The magnetization curve of a spin-(1, ½, ½) Heisenberg strip with three sites, one square and four pentagons per cell

Each cell n ∈ ℤ has spins aₙ, bₙ and cₙ of lengths 1, ½ and ½ (ħ = 1), and

H = H₀ − h Sᶻ_total, with H₀ = Σₙ [aₙ·bₙ − 0.25 (aₙ·cₙ + cₙ·bₙ₊₁ + cₙ·cₙ₊₁) + bₙ·aₙ₊₁].

Bound M, the ground state's Sᶻ per cell, for h ≥ 0.

Bounds on energies, M and h are rounded outwards (lower ones down, upper ones up). Widths come from the printed bounds.

Let e(h) be the ground-state energy per cell. At h = 1.25, the translates of

K = 0.4 a₂·b₂ + 0.6 a₃·b₃ − 0.25 a₂·c₂ − 0.25 c₂·b₃ + b₂·a₃ − 0.25 c₁·c₂ − 1.25 aᶻ₃ − 0.7 bᶻ₂ − 0.55 bᶻ₃ − 0.1 cᶻ₁ − 1.15 cᶻ₂

add up to H. The lowest sectors of K begin at −2.499 for total Sᶻ = 0 (36 states), −2.707 for 1 (30), −2.882 for 2 (17) and −2.877 for 3 (6). So e(1.25) ≥ −2.882.

Below, L ≤ e comes in the same way from clusters of up to ten spins, with optimized weights. These are separate certificates, which are not printed, and L(1.25) = −2.8384 improves on the bound from K. A matrix-product state with ⟨H₀⟩ ≤ ε and magnetization m (both rounded safely) gives e ≤ U = ε − hm, rounded up. Reversing all spins shows that M ≥ 0 for h > 0. A ground state at h is a trial state at h′, so (h′ − h)M ≤ U(h) − L(h′), and the best h′ on each side gives the last column. A cluster certificate proves M = 2 for h > 2.876.

h | ε | m | U | L | proved M
0 | −1.5847 | 1 | −1.5847 | −1.604 | within ±1.01
0.25 | −1.5847 | 1 | −1.8347 | −1.8416 | 0.922 to 1.004
0.5 | −1.5847 | 1 | −2.0847 | −2.0894 | 0.972 to 1.005
0.75 | −1.5847 | 1 | −2.3347 | −2.3384 | 0.986 to 1.008
1 | −1.5847 | 1 | −2.5847 | −2.588 | 0.990 to 1.013
1.25 | −1.5847 | 1 | −2.8347 | −2.8384 | 0.993 to 1.025
1.5 | −1.5847 | 1 | −3.0847 | −3.0908 | 0.99 to 1.14
1.75 | −1.3231 | 1.1555 | −3.3452 | −3.368 | 1.01 to 1.32
2 | −1.0546 | 1.2994 | −3.6534 | −3.673 | 1.14 to 1.45
2.25 | −0.8002 | 1.4191 | −3.9931 | −4.015 | 1.28 to 1.55
2.5 | −0.4889 | 1.55 | −4.3639 | −4.38 | 1.39 to 1.69
2.75 | −0.0049 | 1.7336 | −4.7723 | −4.785 | 1.56 to 1.92
3 | 0.75 | 2 | −5.25 | −5.25 | 2

The trial energy −1.5847 − h exceeds L(0) by at most 0.0193 and L(1.5) by at most 0.0061, so 1 − 0.0193/h ≤ M ≤ 1 + 0.0061/(1.5 − h) in between. For 0.375 ≤ h ≤ 1.125, this keeps M within 0.948 to 1.017, where 1 is 1/2 of saturation. The trial state at h = 0 has, averaged over n, ⟨aᶻₙ⟩ = 0.793, ⟨bᶻₙ⟩ = −0.291, ⟨cᶻₙ⟩ = 0.498, ⟨aₙ·bₙ⟩ = −0.724, ⟨aₙ·cₙ⟩ = 0.410, ⟨cₙ·bₙ₊₁⟩ = −0.115, ⟨bₙ·aₙ₊₁⟩ = −0.725 and ⟨cₙ·cₙ₊₁⟩ = 0.248.

At h = 0.75, the rows 0.25 and 1.25 give (−1.8416 + 2.3347)/0.5 ≤ M ≤ (−2.3347 + 2.8384)/0.5. That interval depends on the cluster (a run of sites in the order a₁, b₁, c₁, a₂, …) as follows. The row c₁…b₃ beats the −2.882 of K on the same cluster, because K has simple weights in place of the optimal ones.

best of up to three clusters of each length, by the sum of both L | L(0.25) | L(1.25) | M(0.75) | width, as a part of saturation | time
c₁…a₃ | −1.921 | −3.055 | 0.82 to 1.45 | 32% | 0.04 s
c₁…b₃ | −1.878 | −2.881 | 0.91 to 1.10 | 9.5% | 0.09 s
a₁…a₃ | −1.849 | −2.856 | 0.971 to 1.043 | 3.6% | 0.2 s
a₁…b₃ | −1.845 | −2.8443 | 0.979 to 1.020 | 2.1% | 0.6 s
c₁…b₄ | −1.844 | −2.8442 | 0.981 to 1.019 | 1.9% | 1 s
first table (up to 10 spins) | −1.8416 | −2.8384 | 0.986 to 1.008 | 1.1% | 2 s

The rounded table can't prove an exactly flat plateau, but it limits how wide one can be. A state of magnetization M has ⟨H₀⟩ ≥ L + hM for every row of the first table. To be a ground state it must lie at or below every trial energy, which is possible only between the fields listed here for chosen values of M.

M | ⟨H₀⟩ ≥ | lowest h | highest h
0 | −1.604 | 0 | (−1.5847 + 1.604)/1 ≤ 0.02
1 | −1.588 | 0 | (−1.3231 + 1.588)/(1.1555 − 1) ≤ 1.71